Chiral Rabi model with a Kerr term: bounds on ⟨a†a⟩

A doublet (σz = ±1, σ₊ = σ₋† = |↑⟩⟨↓|) couples to untruncated oscillators a and b. In units of a's quantum,
H = a†a + 0.5b†b + 2.5σz + 0.05a†²a² + 1.5(aσ₊ + a†σ₋) + 1.5(b†σ₊ + bσ₋).
Enclose ⟨a†a⟩ in the lowest of the states that H connects to |0,0,↓⟩ (no quanta in a, none in b).

Bounds are rounded outwards (lower ones down, upper ones up), and pivots are rounded down. Widths come from the printed numbers.

aσ₊ annihilates |0,0,↓⟩, and b†σ₊ and a†σ₋ alternately generate |0,0,↓⟩, |0,1,↑⟩, |1,1,↓⟩, |1,2,↑⟩, |2,2,↓⟩, …. In this chain d(n) = ⟨n|H|n⟩ and β(n) = ⟨n−1|H|n⟩², counting sites from 0.
|j,j,↓⟩: d(2j) = j + 0.5j − 2.5 + 0.05j(j−1) = 0.05j² + 1.45j − 2.5, β(2j) = 2.25j.
|j,j+1,↑⟩: d(2j+1) = j + 0.5(j+1) + 2.5 + 0.05j(j−1) = 0.05j² + 1.45j + 3, β(2j+1) = 2.25(j+1).
Thus d = −2.5, 3, −1, 4.5, 0.6, 6.1, 2.3, 7.8, … and β = 0, 2.25, 2.25, 4.5, 4.5, 6.75, 6.75, 9, ….

The lowest state is a trial state for H + εa†a, whose lowest level therefore obeys E(ε) ≤ E(0) + ε⟨a†a⟩. So E(0) is needed from above, and E(±ε) from below. The state ψ = (200, −71, 84, −30, 23, −8, 5, −1) has Σψ² = 53616 and Σdψ² = −100000 + 15123 − 7056 + 4050 + 317.4 + 390.4 + 57.5 + 7.8 = −87109.9, and the links subtract 2(14200√2.25 + 5964√2.25 + 2520√4.5 + 690√4.5 + 184√6.75 + 40√6.75 + 5√9) ≥ 75304.8, so ⟨H⟩ ≤ (−87109.9 − 75304.8)/53616 ≤ −3.0292. Its own value of a†a, (7056 + 900 + 1058 + 128 + 75 + 3)/53616 ≈ 0.172, is no bound.

For ε = 0.05, d(2j) = 0.05j² + 1.5j − 2.5 and d(2j+1) = 0.05j² + 1.5j + 3. For any weight q > 0, a link can lower the energy by at most qψ(n)² + (β/q)ψ(n−1)², by a completed square. So H ≥ diag R, with R(n) = d(n) − q(n) − β(n+1)/q(n+1) and q(0) = 0. The weights q(2j) = 1.2j and q(2j+1) = 2(j+1) give
R(2j) = 0.05j² + 1.5j − 2.5 − 1.2j − 1.125 = 0.05j² + 0.3j − 3.625,
R(2j+1) = 0.05j² + 1.5j + 3 − 2(j+1) − 1.875 = 0.05j² − 0.5j − 0.875.
Beyond site 7, R(n) ≥ R(11) = −2.125 ≥ x = −3.0214, so there the pivots of H − x, eliminated inwards by p(n) = d(n) − x − β(n+1)/p(n+1), are at least q(n). From q(8) = 4.8, rounding down:
p(7): 10.9714 − 9/4.8 → 9.0964
p(6): 5.4714 − 9/9.0964 → 4.4819
p(5): 9.2214 − 6.75/4.4819 → 7.7153
p(4): 3.7214 − 6.75/7.7153 → 2.8465
p(3): 7.5714 − 4.5/2.8465 → 5.9905
p(2): 2.0714 − 4.5/5.9905 → 1.3202
p(1): 6.0214 − 2.25/1.3202 → 4.3171
p(0): 0.5214 − 2.25/4.3171 → 0.0002
All are positive, so E(0.05) ≥ −3.0214.

For ε = −0.05, d(2j) = 0.05j² + 1.4j − 2.5 and d(2j+1) = 0.05j² + 1.4j + 3. The same q gives R(2j) = 0.05j² + 0.2j − 3.625 and R(2j+1) = 0.05j² − 0.6j − 0.875. Beyond site 7, R(n) ≥ R(13) = −2.675 ≥ x = −3.0386, and from q(8) = 4.8:
p(7): 10.6886 − 9/4.8 → 8.8136
p(6): 5.1886 − 9/8.8136 → 4.1674
p(5): 9.0386 − 6.75/4.1674 → 7.4188
p(4): 3.5386 − 6.75/7.4188 → 2.6287
p(3): 7.4886 − 4.5/2.6287 → 5.7767
p(2): 1.9886 − 4.5/5.7767 → 1.2096
p(1): 6.0386 − 2.25/1.2096 → 4.1784
p(0): 0.5386 − 2.25/4.1784 → 0.0001
So E(−0.05) ≥ −3.0386.

Hence ⟨a†a⟩ ≥ (−3.0214 + 3.0292)/0.05 = 0.156 and ⟨a†a⟩ ≤ (−3.0292 + 3.0386)/0.05 = 0.188. With more digits in the energies, and ⟨a†a⟩ ≈ 0.172 as the scale:
last site kept | ε | lower | upper | width/⟨a†a⟩
3 | ±0.1 | −0.10 | 1.16 | 7.3
3 | ±0.01 | −2.24 | 2.56 | 28
3 | ±0.001 | −23.8 | 24.1 | 278
7 | ±0.1 | 0.153 | 0.196 | 0.25
7 | ±0.01 | 0.162 | 0.182 | 0.12
7 | ±0.001 | 0.10 | 0.25 | 0.87
13 | ±0.1 | 0.153 | 0.195 | 0.24
13 | ±0.01 | 0.1700 | 0.1742 | 0.024
13 | ±0.001 | 0.17187 | 0.17228 | 0.0024

The curvature −E″(0) ≈ 0.40 adds about 0.40|ε| to the width at small ε, while errors in the energies are divided by |ε|. From the row with last site 13 and ε = ±0.001, 0.17187 ≤ ⟨a†a⟩ ≤ 0.17228.